Onsager's bound for 80 line charges in a round harmonic trap

80 classical line charges (or point vortices) move in a plane: 8 of kind A (charge q = 3, stiffness s = 1), 40 of kind B (charge q = 1, stiffness s = 2), 30 of kind C (charge q = 3, stiffness s = 4) and 2 of kind D (charge q = 2, stiffness s = 8). A pair at distance r has the energy −qq′ ln r, and the trap gives each particle qsρ²/2, where ρ is its distance from the centre. A charge 10 of the same sign is fixed at the centre. Enclose the lowest energy E₀.

Bounds are rounded outwards (lower ones down, upper ones up). Percentage gaps come from the printed bounds.

Onsager's idea is to smear each charge over a disc of radius a. By Newton's theorem that can only lower the repulsions, and it adds the self-energy q²(1/8 − ½ ln a). The result is a charged fluid, whose energy is convex in its density, so it can't lie below the fluid's equilibrium.

The fluid. A layer that encloses the charge y balances at ρ² = y/s, and adds (y/2)(1 − ln(y/s)) per unit charge, whose integral is y²(3/8 − ¼ ln(y/s)). Stiffer kinds lie inside, with empty gaps between them.
kind | y | ρ | energy
D | 10 to 14 | 1.118 to 1.323 | 14.2
C | 14 to 104 | 1.871 to 5.099 | −4766.0
B | 104 to 144 | 7.211 to 8.485 | −7766.1
A | 144 to 168 | 12 to 12.961 | −7583.2
The total is −20101.1.

Smearing also raises a particle's trap energy by (1/4)qsa². The two costs are least at a² = q/s, when the disc has the fluid's density, and then total q²(3/8 − ½ ln a). The table uses the unrounded a.
kind | a | cost each | cost in all
A | 1.7321 | 0.90312 | 7.2
B | 0.7071 | 0.54829 | 21.9
C | 0.866 | 4.02228 | 120.7
D | 0.5 | 2.88629 | 5.8
Subtracting 155.6 gives E₀ ≥ −20256.7.

The best of 300 numerical descents gives −20256.7 ≤ E₀ ≤ −20226.3. Its particles lie at these ρ:
kind | fluid | crystal | 2a | median distance to the nearest particle of any kind
A | 12.00–12.96 | 8 at 12.43 | 3.46 | 4.67
B | 7.21–8.49 | 40 at 7.82–7.90 | 1.41 | 1.21
C | 1.87–5.10 | 12 at 2.63–2.89, 18 at 4.30–4.39 | 1.73 | 1.46
D | 1.12–1.32 | 2 at 1.20 | 1.00 | 1.69

Overlapping discs account for 1.6% of the gap (uncertified, from unrounded values): 40 BB pairs within 1.41, the closest at 1.20 (0.1%) and 40 CC pairs within 1.73, the closest at 1.38 (1.5%). The rest is the smeared crystal's energy above the fluid's. Relative to Σq² = 390, the gap is 7.8%. Other shapes, each at its best size, do no better:
smearing | lower bound | gap
hollow rings | −20275.6 | 13%
Gaussian clouds | −20264.3 | 9.7%
discs of one radius, 0.887 | −20270.8 | 11%